Counting the bound states of a stretched-exponential well

In the continuum in three dimensions, H = −∇² + V(r) (ħ = 1, mass ½), with V(r) = −25e^(−√r). For E = 0, −0.4 and −1.6, limit the number N(ℓ) of levels below E with angular momentum ℓ, and the total Σ(2ℓ + 1)N(ℓ).

Limits and their constants are rounded outwards to the digits shown (lower ones down, upper ones up), before being turned into whole counts. The tables' limits and the percentages come from the printed numbers.

In t = ln r, N(ℓ) counts the levels of −d²/dt² − q below −λ², where λ = ℓ + ½ and q = r²(E − V). At E = 0, q = 25r²e^(−√r), which peaks at r ≈ 16. As q ≤ 117.23 ≤ 11.5², only ℓ ≤ 10 can count (Hardy). Each nodal interval needs its own share of ∫q₊^p dt, where q₊ = max(q, 0) (Bargmann for p = 1, otherwise Glaser–Martin–Grosse–Thirring):
∫q₊ dt = 300, times 1/2, gives N ≤ 150.0/λ
∫q₊² dt = 196875/8 ≈ 24609, times 3/16, gives N ≤ 4615/λ³
∫q₊⁴ dt ≈ 2.3786×10⁸, times 945/8192, gives N ≤ 27440000/λ⁷
∫√q₊ dt = 40, times 2/π, gives N ≤ 25.47, as V is monotonic (Calogero–Cohn)
Solvable wells in t, with y ∝ r^b, give both limits. Pöschl and Teller's c + Ay/(1 + y)² has ⌈(√(A + b²/4) − 2√(λ² − c))/b − ½⌉ levels. A negative count means none. Interval arithmetic proves:
(a) Aimed at ℓ = 7, y = r/15 allows q ≥ −96.08 + 840y/(1 + y)², so N ≥ ⌈28.487 − 2√(λ² + 96.08)⌉.
(b) Aimed at ℓ = 0, y = (r/12)^(3/2) allows q ≥ −7.22 + 440y/(1 + y)², so N ≥ ⌈13.493 − 4√(λ² + 7.22)/3⌉.
(c) Aimed at ℓ = 7, y = (r/15)^(3/2) allows q ≤ 9.98 + 440y/(1 + y)², so N ≤ ⌈13.494 − 4√(λ² − 9.98)/3⌉ for λ² > 9.98.
(d) Aimed at ℓ = 0, y = (r/14)^(3/2) allows q ≤ 520y/(1 + y)², so N ≤ ⌈14.711 − 4λ/3⌉.
The table has the three integral limits that depend on λ, which are to be rounded down, and the lettered ones, which are to be rounded up. Then come the range that all the limits prove, Calogero and Cohn's included, and the true N from a validated node count.
ℓ | p=1 | p=2 | p=4 | (a) | (b) | (c) | (d) | proved | N
0 | 300 | 37000 | 3520000000 | 8.85 | 9.84 | none | 14.05 | 10–15 | 12
1 | 100 | 1370 | 1610000 | 8.65 | 9.38 | none | 12.72 | 10–13 | 12
2 | 60.0 | 296 | 45000 | 8.25 | 8.59 | none | 11.38 | 9–12 | 11
3 | 42.9 | 108 | 4270 | 7.67 | 7.60 | 11.49 | 10.05 | 8–11 | 9
4 | 33.4 | 50.7 | 735 | 6.91 | 6.50 | 9.23 | 8.72 | 7–9 | 8
5 | 27.3 | 27.8 | 181 | 6.007 | 5.33 | 7.50 | 7.38 | 7–8 | 7
6 | 23.1 | 16.9 | 55.98 | 4.96 | 4.11 | 5.92 | 6.05 | 5–6 | 6
7 | 20.0 | 10.94 | 20.6 | 3.80 | 2.87 | 4.43 | 4.72 | 4–5 | 5
8 | 17.7 | 7.52 | 8.56 | 2.53 | 1.60 | 2.98 | 3.38 | 3 | 3
9 | 15.8 | 5.39 | 3.93 | 1.18 | 0.32 | 1.55 | 2.05 | 2 | 2
10 | 14.3 | 3.99 | 1.96 | −0.25 | −0.96 | 0.15 | 0.72 | 0–1 | 0
The total, 557, is bracketed by 10 + 30 + 45 + 56 + 63 + 77 + 65 + 60 + 51 + 38 = 495 and 15 + 39 + 60 + 77 + 81 + 88 + 78 + 75 + 51 + 38 + 21 = 623. For ℓ ≤ 10, Bargmann alone allows 3255, and all the integrals 1455. Numerically, as λ rises from ½, N drops at λ ≈ 1.5167, 2.5135, 3.4394, 4.3172, 5.1592, 5.9730, 6.7638, 7.5354, 8.2905, 9.0313, 9.7595 and 10.4764. These have Σλ ≈ 74.7759 and Σλ³ ≈ 4614.12, which are 50% and 99.98% of their Lieb–Thirring limits, 150.0 and 4615.

At E = −0.4, q = 25r²e^(−√r) − 0.4r², which peaks at r ≈ 8.2 and vanishes at 17.1. As q ≤ 69.04 ≤ 8.5², only ℓ ≤ 7 can count. The integrals are about 119.27, 5780.3, 1.9461×10⁷ and 20.809, so N ≤ 59.64/λ, 1084/λ³, 2245000/λ⁷ and 13.25.
Morse's c + A(2y − y²) has ⌈(√A − √(λ² − c))/|b| − ½⌉ levels.
(a) Aimed at ℓ = 5, y = r/8.2 allows q ≥ −12.24 + 81(2y − y²), so N ≥ ⌈8.500 − √(λ² + 12.24)⌉.
(b) Aimed at ℓ = 0, y = (r/8.8)^(5/4) allows q ≥ −0.73 + 67(2y − y²), so N ≥ ⌈6.048 − 4√(λ² + 0.73)/5⌉.
(c) Aimed at ℓ = 5, y = (r/7.3)^(5/2) allows q ≤ 15.6 + 236y/(1 + y)², so N ≤ ⌈5.666 − 4√(λ² − 15.6)/5⌉ for λ² > 15.6.
(d) Aimed at ℓ = 0, y = (r/5.5)² allows q ≤ 0.13 + 388y/(1 + y)², so N ≤ ⌈9.362 − √(λ² − 0.13)⌉.
ℓ | p=1 | p=2 | p=4 | (a) | (b) | (c) | (d) | proved | N
0 | 119.3 | 8680 | 288000000 | 4.96 | 5.25 | none | 9.02 | 6–10 | 6
1 | 39.8 | 322 | 132000 | 4.69 | 4.66 | none | 7.91 | 5–8 | 6
2 | 23.9 | 69.4 | 3680 | 4.20 | 3.93 | none | 6.89 | 5–7 | 5
3 | 17.1 | 25.3 | 349 | 3.55 | 3.16 | none | 5.89 | 4–6 | 4
4 | 13.3 | 11.9 | 60.1 | 2.80 | 2.38 | 3.95 | 4.88 | 3–4 | 3
5 | 10.9 | 6.52 | 14.8 | 1.98 | 1.59 | 2.61 | 3.88 | 2–3 | 3
6 | 9.18 | 3.95 | 4.58 | 1.11 | 0.80 | 1.54 | 2.88 | 2 | 2
7 | 7.96 | 2.57 | 1.69 | 0.22 | 0.009 | 0.57 | 1.88 | 1 | 1
The total, 178, is bracketed by 6 + 15 + 25 + 28 + 27 + 22 + 26 + 15 = 164 and 10 + 24 + 35 + 42 + 36 + 33 + 26 + 15 = 221.

At E = −1.6, q = 25r²e^(−√r) − 1.6r², which peaks at r ≈ 4.1 and vanishes at 7.56. As q ≤ 28.59 ≤ 5.5², only ℓ ≤ 4 can count. The integrals are about 43.335, 857.33, 490630 and 11.993, so N ≤ 21.67/λ, 160.8/λ³, 56600/λ⁷ and 7.64.
(a) Aimed at ℓ = 3, y = r/4.1 allows q ≥ −11.77 + 40(2y − y²), so N ≥ ⌈5.824 − √(λ² + 11.77)⌉.
(b) Aimed at ℓ = 0, y = (r/4.1)^(5/4) allows q ≥ −1.52 + 29(2y − y²), so N ≥ ⌈3.808 − 4√(λ² + 1.52)/5⌉.
(c) Aimed at ℓ = 3, y = (r/3.7)³ allows q ≤ 7.33 + 96y/(1 + y)², so N ≤ ⌈2.805 − 2√(λ² − 7.33)/3⌉ for λ² > 7.33.
(d) Aimed at ℓ = 0, y = r/4.5 allows q ≤ 0.02 + 29(2y − y²), so N ≤ ⌈4.886 − √(λ² − 0.02)⌉.
ℓ | p=1 | p=2 | p=4 | (a) | (b) | (c) | (d) | proved | N
0 | 43.4 | 1290 | 7250000 | 2.35 | 2.74 | none | 4.41 | 3–5 | 4
1 | 14.5 | 47.7 | 3320 | 2.07 | 2.25 | none | 3.40 | 3–4 | 3
2 | 8.67 | 10.3 | 92.8 | 1.57 | 1.57 | none | 2.40 | 2–3 | 2
3 | 6.20 | 3.76 | 8.80 | 0.92 | 0.83 | 1.33 | 1.39 | 1–2 | 1
4 | 4.82 | 1.77 | 1.52 | 0.16 | 0.07 | 0.41 | 0.39 | 1 | 1
The total, 39, is bracketed by 3 + 9 + 10 + 7 + 9 = 38 and 5 + 12 + 15 + 14 + 9 = 55.